The three lowest ³S levels of Li⁺, with all forces screened at κ = 0.05

Two electrons move in continuous space around a fixed nucleus of charge 3. In atomic units,
H = p₁²/2 + p₂²/2 − 3exp(−0.05r₁)/r₁ − 3exp(−0.05r₂)/r₂ + exp(−0.05r₁₂)/r₁₂.
The ³S sector has L = 0, even parity and antisymmetry in the positions of 1 and 2. Its continuum starts at E∞, the screened 1s energy of Li²⁺. Enclose its lowest levels E₁ ≤ E₂ ≤ E₃, relative to the binding energies Bₖ = E∞ − Eₖ, taking the bound on E₄ from a homotopy.

Bounds and the final ranges are rounded outwards (lower ends down, upper ends up), but Ritz values along the path to the nearest. Gaps, shortfalls and margins come from the printed numbers, unless stated otherwise.

The start. Dropping exp(−0.05r₁₂)/r₁₂ leaves H(0), two electrons in −3exp(−0.05r)/r. Counting nodes in interval arithmetic gives −4.3518546295 ≤ E∞ ≤ −4.3518546294. Every other orbital lies above −0.99, and twice that exceeds E∞, so below E∞ one electron stays in 1s. Screening raises a level by between 0 and 0.15:
orbital | Coulomb | screened ≥ | Coulomb + 0.15
2s | −1.125000 | −0.982231 | −0.975000
3s | −0.500000 | −0.365622 | −0.350000
4s | −0.281250 | −0.157634 | −0.131250
5s | −0.180000 | −0.068859 | −0.030000
6s | −0.125000 | −0.027439 | 0.025000
7s | −0.091837 | −0.008432 | 0.058163
Adding E∞, the lowest ³S levels of H(0) are at least −5.33409 (1s2s), −4.71748 (1s3s), −4.50949 (1s4s), −4.42072 (1s5s), −4.37930 (1s6s) and −4.36029 (1s7s).

The homotopy. H(t) = H(0) + t exp(−0.05r₁₂)/r₁₂ increases with t, so a lower bound on a level holds for all later t. Each step picks a t at which level j is still under the known bound ρ on level j + 1, and bounds level j by Temple's inequality, Eⱼ ≥ ⟨H⟩ − σ²/(ρ − ⟨H⟩), for a function of 87 terms with variance σ². It starts from H(0)'s level 6, and rounds each bound down:
t | known | ⟨H(t)⟩ | σ² | new
0.71 | E₆ ≥ −4.36029 | −4.361101 | 7.00e-7 | E₅ ≥ −4.36197
1 | E₅ ≥ −4.36197 | −4.372001 | 2.06e-6 | E₄ ≥ −4.37221
So the index falls from 6 to 4, and that level's Ritz value at t = 1 is −4.37200.

The lowest Ritz values along the path, in the homotopy's space of 87 terms:
t | E₁ | E₂ | E₃ | E₄ | E₅
0 | −5.33408 | −4.71747 | −4.50949 | −4.42071 | −4.37929
0.25 | −5.20831 | −4.66123 | −4.48113 | −4.40584 | −4.37175
0.5 | −5.08862 | −4.60908 | −4.45543 | −4.39276 | −4.36545
0.75 | −4.97524 | −4.56110 | −4.43240 | −4.38148 | −4.36037
1 | −4.86844 | −4.51741 | −4.41211 | −4.37200 | −4.35651

Temple and Lehmann. Take the bound on E₄ as ρ = −4.37221. No level lies between E₃ and ρ, so (H − E₃)(H + 4.37221) ≥ 0. Any ψ with ⟨H⟩ < −4.37221 and variance σ² then gives E₃ ≥ ⟨H⟩ − σ²/(−4.37221 − ⟨H⟩). Temple's bound uses the third Rayleigh–Ritz function, and Lehmann's the function that maximizes the right-hand side, among
ψ = P(Ω) exp(−3r₁ − 0.5r₂) + P(Ω − 2) exp(−4.5r₁ − 4.5r₂) − (1 ↔ 2),
where each P(n) is any polynomial of degree n in r₁, r₂, r₁₂ (absent for n < 0). The table gives the Ritz upper bound, that function's variance, the two lower bounds, and the gap from Lehmann to Ritz.
Ω | terms | Ritz | σ² | Temple | Lehmann | gap/B₃ | seconds
1 | 4 | 0.249 | 10.1 | – | – | – | 0.04
2 | 10 | −4.228 | 2.08 | – | – | – | 0.07
3 | 21 | −4.4118 | 0.00332 | −4.496 | −4.4174 | 0.093 | 0.2
4 | 38 | −4.4119 | 0.00188 | −4.460 | −4.4139 | 0.033 | 0.5
5 | 63 | −4.41210 | 1.19e-4 | −4.4151 | −4.41240 | 0.0050 | 1
6 | 97 | −4.412112 | 2.60e-5 | −4.41277 | −4.412185 | 0.0012 | 2
7 | 142 | −4.4121132 | 3.47e-6 | −4.412201 | −4.412125 | 2.0e-4 | 4
8 | 199 | −4.4121132 | 5.70e-7 | −4.412128 | −4.4121151 | 3.2e-5 | 8
Up to Ω = 2 the Ritz value exceeds −4.37221, so no lower bound is given. At Ω = 3, by the unrounded values, Lehmann gives up about 6.9e-5 in ⟨H⟩ to cut σ² from 0.00332 to 2.21e-4. Interval arithmetic certifies −4.4121151 ≤ E₃ ≤ −4.4121132, and the upper bound gives the scale B₃ ≈ 0.06026.

A certificate of 10 terms:
ψ = (1 − 3.3r₂ − 0.2r₁₂ + 1.5r₂² + 0.053r₁₂² − 0.15r₂³ − 0.005r₁₂³ + 0.0002r₂r₁₂³) exp(−3r₁ − 0.5r₂) + (0.73r₂ + 2.1r₂²) exp(−4.5r₁ − 4.5r₂) − (1 ↔ 2)
has ⟨H⟩ ≈ −4.41220 and σ² ≈ 2.10e-4. Subtracting 2.10e-4/0.03999 gives E₃ ≥ −4.4175, which is 0.089 B₃ short of the upper bound. Refitting without each term in turn, with unrounded coefficients, multiplies the shortfall by 3.5, 16, 2.8, 18, 1.9, 21, 1.3, 1.1, 1.4, 1.3.

What mattered for E₃. With the space at Ω = 6 restricted in one way at a time, the unrounded bounds lie this far from the unrounded Ritz value at Ω = 8, in units of B₃:
restriction | terms | Ritz above | Lehmann below
full space | 97 | 1.0e-5 | 0.0012
without exp(−4.5r₁ − 4.5r₂) | 84 | 3.7e-5 | 0.0055
no r₁₂ in P | 34 | 0.0016 | 0.057
even powers of r₁₂ in P | 58 | 3.2e-4 | 0.045
P linear in r₁₂ | 59 | 3.0e-5 | 0.011
P quadratic in r₁₂ | 76 | 1.1e-5 | 0.0017

Level 2. The lower bound on E₃, rounded down, now serves as ρ = −4.413, with
ψ = P(Ω) exp(−3r₁ − 0.87r₂) + P(Ω − 2) exp(−4.5r₁ − 4.5r₂) − (1 ↔ 2).
Ω | terms | Ritz | σ² | Temple | Lehmann | gap/B₂ | seconds
1 | 4 | −3.99 | 5.23 | – | – | – | 0.05
2 | 10 | −4.506 | 0.0375 | −4.91 | −4.565 | 0.36 | 0.08
3 | 21 | −4.5166 | 0.00521 | −4.567 | −4.5191 | 0.015 | 0.3
4 | 38 | −4.51736 | 6.06e-4 | −4.5232 | −4.51758 | 0.0013 | 0.5
5 | 63 | −4.517405 | 2.23e-5 | −4.51762 | −4.517429 | 1.4e-4 | 1
6 | 97 | −4.5174064 | 3.50e-6 | −4.517440 | −4.5174113 | 3.0e-5 | 3
7 | 142 | −4.51740648 | 1.99e-7 | −4.5174084 | −4.51740700 | 3.1e-6 | 5
8 | 199 | −4.517406487 | 2.20e-8 | −4.51740670 | −4.517406549 | 3.7e-7 | 8
Up to Ω = 1 the Ritz value exceeds −4.413, so no lower bound is given. At Ω = 2, by the unrounded values, Lehmann gives up about 0.0032 in ⟨H⟩ to cut σ² from 0.0375 to 0.00551. So −4.517406549 ≤ E₂ ≤ −4.517406487, and the upper bound gives the scale B₂ ≈ 0.1656.

A certificate of 9 terms:
ψ = (1 − 2.1r₂ − 0.11r₁₂ + 0.5r₂² + 0.048r₁r₂ − 0.06r₁r₁₂ + 0.019r₁₂² + 0.0031r₁r₁₂² + 0.012r₂⁴) exp(−3r₁ − 0.87r₂) − (1 ↔ 2)
has ⟨H⟩ ≈ −4.51723 and σ² ≈ 4.45e-4. Subtracting 4.45e-4/0.10423 gives E₂ ≥ −4.5215, which is 0.025 B₂ short of the upper bound. Refitted without each term in turn, the shortfall grows by factors of 11, 12, 4.4, 6.0, 1.5, 1.6, 2.8, 1.2, 12.

Uncertified moments of three trial functions for E₂, where a cusp is the mean logarithmic slope of ψ at contact:
function | Ritz, Ω = 2 | Lehmann, Ω = 2 | Ritz, Ω = 8
⟨r₁⟩ = ⟨r₂⟩ | 2.813 | 2.726 | 3.298
⟨r₁₂⟩ | 5.165 | 4.992 | 6.125
⟨1/r₁₂⟩ | 0.2544 | 0.2739 | 0.2092
cusp in r₁ (Kato's value: −3) | −3.033 | −3.002 | −3.000

Level 1. The lower bound on E₂, rounded down, now serves as ρ = −4.518, with
ψ = P(Ω) exp(−3r₁ − 1.3r₂) + P(Ω − 2) exp(−4.5r₁ − 4.5r₂) − (1 ↔ 2).
Ω | terms | Ritz | σ² | Temple | Lehmann | gap/B₁ | seconds
0 | 1 | −4.40 | 5.26 | – | – | – | 0.03
1 | 4 | −4.862 | 0.0432 | −4.99 | −4.891 | 0.056 | 0.03
2 | 10 | −4.8683 | 0.00179 | −4.8735 | −4.8694 | 0.0021 | 0.07
3 | 21 | −4.868434 | 2.02e-4 | −4.86902 | −4.86857 | 2.6e-4 | 0.2
4 | 38 | −4.8684397 | 1.67e-5 | −4.868488 | −4.868461 | 4.1e-5 | 0.3
6 | 97 | −4.86843993 | 6.92e-7 | −4.8684420 | −4.86844075 | 1.6e-6 | 2
Up to Ω = 0 the Ritz value exceeds −4.518, so no lower bound is given. At Ω = 2, by the unrounded values, Lehmann gives up about 3.5e-4 in ⟨H⟩ to cut σ² from 0.00179 to 4.91e-4. So −4.86844075 ≤ E₁ ≤ −4.86843993, and the upper bound gives the scale B₁ ≈ 0.5166.

A certificate of 8 terms:
ψ = (r₂ + 0.985r₁ + 0.153r₁₂ + 0.827r₂² − 0.884r₁r₂ + 0.271r₁r₁₂ + 0.212r₁r₂r₁₂ − 0.117r₁r₁₂²) exp(−3r₁ − 1.3r₂) − (1 ↔ 2)
has ⟨H⟩ ≈ −4.86836 and σ² ≈ 3.86e-4. Subtracting 3.86e-4/0.35036 gives E₁ ≥ −4.8695, which is 0.0021 B₁ short of the upper bound. Refitted without each term in turn, the shortfall grows by factors of 29, 21, 9.1, 120, 16, 3.3, 4.2, 2.5.

Where the slack in E₁ is. By quadrature, each range of the larger distance holds these shares of the Ritz function's probability and variance:
max(r₁, r₂) | probability at Ω = 4 | σ² at Ω = 2 | σ² at Ω = 4
below 0.2 | < 0.1% | 3.9% | 2.3%
0.2 to 0.7 | 0.2% | 42.1% | 18.6%
0.7 to 3 | 72.7% | 44.9% | 67.7%
3 to 6 | 26.7% | 8.4% | 10.8%
above 6 | 0.4% | 0.7% | 0.6%

What the starting level buys:
start at t = 0 | steps in t | E₄ ≥ | margin over E₃'s upper bound, in B₃
E₄ ≥ −4.42072 | none | −4.42072 | too low
E₅ ≥ −4.3793 | 0.77 | −4.38203 | 0.50
E₆ ≥ −4.36029 | 0.71, 1 | −4.37221 | 0.66

What follows. One unit of energy is about 27.211 eV, and the approximate values come from the lower ends. The last 2 columns show how far each lower bound falls short of the best upper one, divided by that level's scale.
k | Bₖ | ≈ Bₖ in eV | H(0) | Lehmann
1 | 0.51658530 to 0.51658613 | 14.1 | 0.90 | 1.6e-6
2 | 0.165551857 to 0.165551920 | 4.50 | 1.2 | 3.7e-7
3 | 0.0602585 to 0.0602605 | 1.64 | 1.6 | 3.2e-5
The fourth ³S level is bound by at most 0.021.